Particular solutions in a convex pentagon

The vertices are A(0, 0), B(4, 0), C(5, 2), D(1, 3) and E(0, 1), anticlockwise. Enclose the lowest eigenvalues of the continuum −∇² with hard walls.

Bounds are rounded outwards (lower ones down, upper ones up), and the relative error ε is rounded up.

In polar coordinates about a corner, with θ = 0 on the next side and continuous across the polygon, write [ν] = J_ν(1.42r) sin νθ. If ν is a multiple of 180°/angle, this vanishes on both adjacent sides. The sum u of the terms below solves −∇²u = 1.42²u exactly, and is fitted to be small on the walls. Every fit starts from an accurate finite-element estimate of the level.

corner | angle | terms | r, θ at (2.2, 1.4) | value there
A | 90° | −0.78[2] − 0.41[4] | 2.608, 32.5° | −0.376
B | 116.57° | 0.58[1.544] + 0.19[3.088] − 0.84[4.633] | 2.280, 78.7° | 0.154
C | 77.47° | −0.12[2.323] + 1.5[4.647] | 2.864, 26.1° | 0.196
D | 102.53° | 1.25[1.756] − 0.72[3.511] | 2.000, 63.4° | 0.674
E | 153.43° | 0.62[1.173] − 0.36[2.346] − 1.03[3.519] | 2.236, 100.3° | 0.355

side | u at its midpoint, corner by corner | proved bound on its size along the side
AB | −0.3422 + 0.0371 + 0.2883 = −0.0168 | 0.018
BC | 0.0189 + 0.0441 − 0.0626 = 0.0004 | 0.020
CD | 0.0428 + 0.2805 − 0.3343 = −0.0110 | 0.014
DE | −0.1360 − 0.3823 + 0.5215 = 0.0032 | 0.011
EA | −0.2220 + 0.2415 − 0.0084 = 0.0111 | 0.014

On the disc of radius 1.25 about (2.2, 1.4), the angular mean of u is 1.003 J₀(1.42r), whose square integrates to 1.003²π×1.25²(J₀² + J₁²), with J₀ = 0.355 and J₁ = 0.581 at the rim. So ‖u‖ ≥ 1.51. Then ε = (wall maximum)√area/‖u‖ ≤ 0.020√11/1.51 ≤ 0.044, and Moler–Payne puts a level between 1.42²/(1 ± ε), in [1.93, 2.11]. It is λ₁, since finite elements prove λ₂ ≥ 3.71. Longer sums, with the wavenumber refitted, give:

terms | relative error ε | lower | upper | time
16 | 0.027 | 1.95 | 2.07 | 0.1 s
24 | 0.00091 | 2.0046 | 2.0084 | 0.2 s
32 | 6.2×10⁻⁵ | 2.00639 | 2.00665 | 0.3 s
40 | 3.3×10⁻⁶ | 2.006511 | 2.006526 | 0.3 s
48 | 1.2×10⁻⁶ | 2.0065160 | 2.0065209 | 0.4 s

With one corner left out and all 32 terms placed at the others, ε is 0.012 without E (ν = 1.173), 0.0091 without B (ν = 1.544), 0.0036 without D (ν = 1.756), 0.00047 without C (ν = 2.323) and 2.5×10⁻⁵ without A (ν = 2).

Higher levels are enclosed in the same way, and numbered by finite-element bounds on their neighbours.

level | the one before ≤ | the next ≥ | ε, 48 terms | enclosure
2 | 2.01 | 5.94 | 1.7×10⁻⁶ | 3.741045 to 3.741059
3 | 3.75 | 6.45 | 3.7×10⁻⁶ | 6.017389 to 6.017435
4 | 6.02 | 8.26 | 3.8×10⁻⁶ | 6.538462 to 6.538513